Replacing the long-range repulsion in a C₁₂H₁₂ non-Kekulé diradical with one hexagon by a short-range lower bound

The molecule is C₁₂H₁₂, with the SMILES [CH2]C(=CC=C)c1ccc([CH2])cc1. Its 12 carbons, numbered in that order, have one π orbital each, and the 12 bonds are 1–2–3–4–5, 6–7–8–9–10, 11–12, 2–6, 6–12 and 9–11. The Hamiltonian is H = −t Σ hᵢⱼ + U Σ nᵢ↑nᵢ↓ + Σ Vᵢⱼ(nᵢ − 1)(nⱼ − 1), where hᵢⱼ = Σσ (c†ᵢσ cⱼσ + h.c.) hops along a bond. Here t = 2.4 eV and U = 11.26 eV. The geometry is idealized as flat, with bonds of 1.4 Å, regular rings, radial bonds from the rings and 120° angles in the chains; 6–2–3–4, 1–2–6–7 and 2–3–4–5 are trans. The last sum has each pair of atoms once. At r Å apart, Vᵢⱼ is Ohno's form U/√(1 + (Ur/14.4)²) rounded to 0.01 eV, which at the shortest distances gives 7.59 eV at 1.40 Å, 5.25 eV at 2.425 Å and 4.68 eV at 2.80 Å.

E₀ is the lowest energy of this finite Pariser–Parr–Pople model with 12 π electrons. How much of the repulsion can a short-range model keep, while staying below it as an operator?

Bounds are rounded outwards (lower ones down, upper ones up), and the uniform repulsion W is rounded down. Errors come from the printed numbers.

Up to one-body terms the repulsion is ½Σᵢⱼ Vᵢⱼnᵢnⱼ, with Vᵢᵢ = U. Some of its rows are:
atom 1: 11.26, 7.59, 5.25, 4.68, 3.28, 5.25, 3.67, 2.87, 2.77, 2.20, 3.28, 4.68
atom 2: 7.59, 11.26, 7.59, 5.25, 3.67, 7.59, 5.25, 3.67, 3.28, 2.51, 3.67, 5.25
atom 3: 5.25, 7.59, 11.26, 7.59, 5.25, 5.25, 4.68, 3.28, 2.77, 2.20, 2.87, 3.67
atom 4: 4.68, 5.25, 7.59, 11.26, 7.59, 3.67, 3.28, 2.51, 2.20, 1.82, 2.31, 2.87
atom 5: 3.28, 3.67, 5.25, 7.59, 11.26, 2.87, 2.77, 2.20, 1.92, 1.63, 1.95, 2.31
atom 6: 5.25, 7.59, 5.25, 3.67, 2.87, 11.26, 7.59, 5.25, 4.68, 3.28, 5.25, 7.59

Put xᵢ = nᵢ − 1, so that Σxᵢ = 0; all eigenvalues below are on such neutral vectors. If V − W is positive semidefinite on them, dropping ½x·(V − W)x can only lower the energy. This is Onsager's argument, and it leaves the repulsion W and a one-body potential. The simpler model's ground state, tried in the full H, also gives an upper bound. A uniform on-site W can be as large as V's least eigenvalue, 1.676 eV, whose charge pattern is (0.15, −0.41, 0.22, −0.10, 0.01, 0.53, −0.35, 0.27, −0.31, 0.07, 0.26, −0.34). With W = 1.67 eV, the dropped term's mean in H's numerical ground state is spread over V's eigenvectors as follows.

eigenvalue v | ⟨x²⟩ along it | ½(v − 1.67)⟨x²⟩
1.676 | 0.7795 | 0.002
2.092 | 0.6381 | 0.135
2.688 | 0.5516 | 0.281
3.049 | 0.5572 | 0.384
3.326 | 0.5119 | 0.424
4.873 | 0.3254 | 0.521
5.489 | 0.3100 | 0.592
7.931 | 0.1587 | 0.497
9.234 | 0.1846 | 0.698
12.970 | 0.1221 | 0.690
21.781 | 0.0367 | 0.369

A small semidefinite program then chooses, for each of three ranges, a W that is positive semidefinite on neutral vectors and makes that mean nearly least, and V − W ⪰ 0 is checked exactly after rounding. The longest-ranged W is not shown. The table has each entry where some W isn't 0.

atom or pair | V | W on-site | W up to one bond
1 | 11.26 | 5.19 | 5.90
2 | 11.26 | 0.01 | 3.80
3 | 11.26 | 3.33 | 3.87
4 | 11.26 | 0.77 | 4.46
5 | 11.26 | 5.60 | 6.37
6 | 11.26 | 1.60 | 2.87
7 | 11.26 | 1.38 | 4.53
8 | 11.26 | 2.85 | 5.40
9 | 11.26 | 0.60 | 3.04
10 | 11.26 | 5.41 | 4.65
11 | 11.26 | 2.95 | 5.19
12 | 11.26 | 1.19 | 4.20
1–2 | 7.59 | 0 | 1.58
2–3 | 7.59 | 0 | 1.08
2–6 | 7.59 | 0 | 0.85
3–4 | 7.59 | 0 | 0.88
4–5 | 7.59 | 0 | 2.10
6–7 | 7.59 | 0 | 0.75
6–12 | 7.59 | 0 | 0.79
7–8 | 7.59 | 0 | 2.08
8–9 | 7.59 | 0 | 1.18
9–10 | 7.59 | 0 | 0.73
9–11 | 7.59 | 0 | 1.07
11–12 | 7.59 | 0 | 1.83

Each interacting model's energy is certified by Barta's inequality in Lieb's cone of spin-reflection-positive states, in about 8.7 s. The best determinant found, with Sᶻ = 1, gives −23.773 eV, which is 1.349 eV above the last row's upper bound. Errors are measured from that bound, as shares of this correlation energy.

W | largest eigenvalue of V − W | dropped term's mean in H's state | Σ⟨nᵢ↑nᵢ↓⟩ in the simpler model | E₀ ≥ | E₀ ≤ | lower bound's error
none (Hartree) | 21.78 | 8.080 | degenerate | −35.021 | – | 734%
uniform on-site | 20.11 | 4.593 | 2.52 | −30.565 | −24.013 | 403%
on-site | 19.24 | 3.426 | 2.33 | −29.116 | −24.383 | 296%
up to one bond | 15.04 | 1.533 | 2.21 | −26.812 | −24.922 | 125%
up to two bonds | 9.17 | 0.776 | 2.16 | −25.946 | −25.068 | 61%
all of V | 0.00 | 0.000 | 2.09 | −25.123 | −25.122 | –

Cutting V off in the fluctuations x, while keeping the one-body potential, isn't safe. Taking U alone or U and the bonds' Vᵢⱼ as W leaves least eigenvalues of −9.58 and −11.18 eV in V − W, and gives energies of about −14.416 and −30.792 eV, the first of which is above E₀.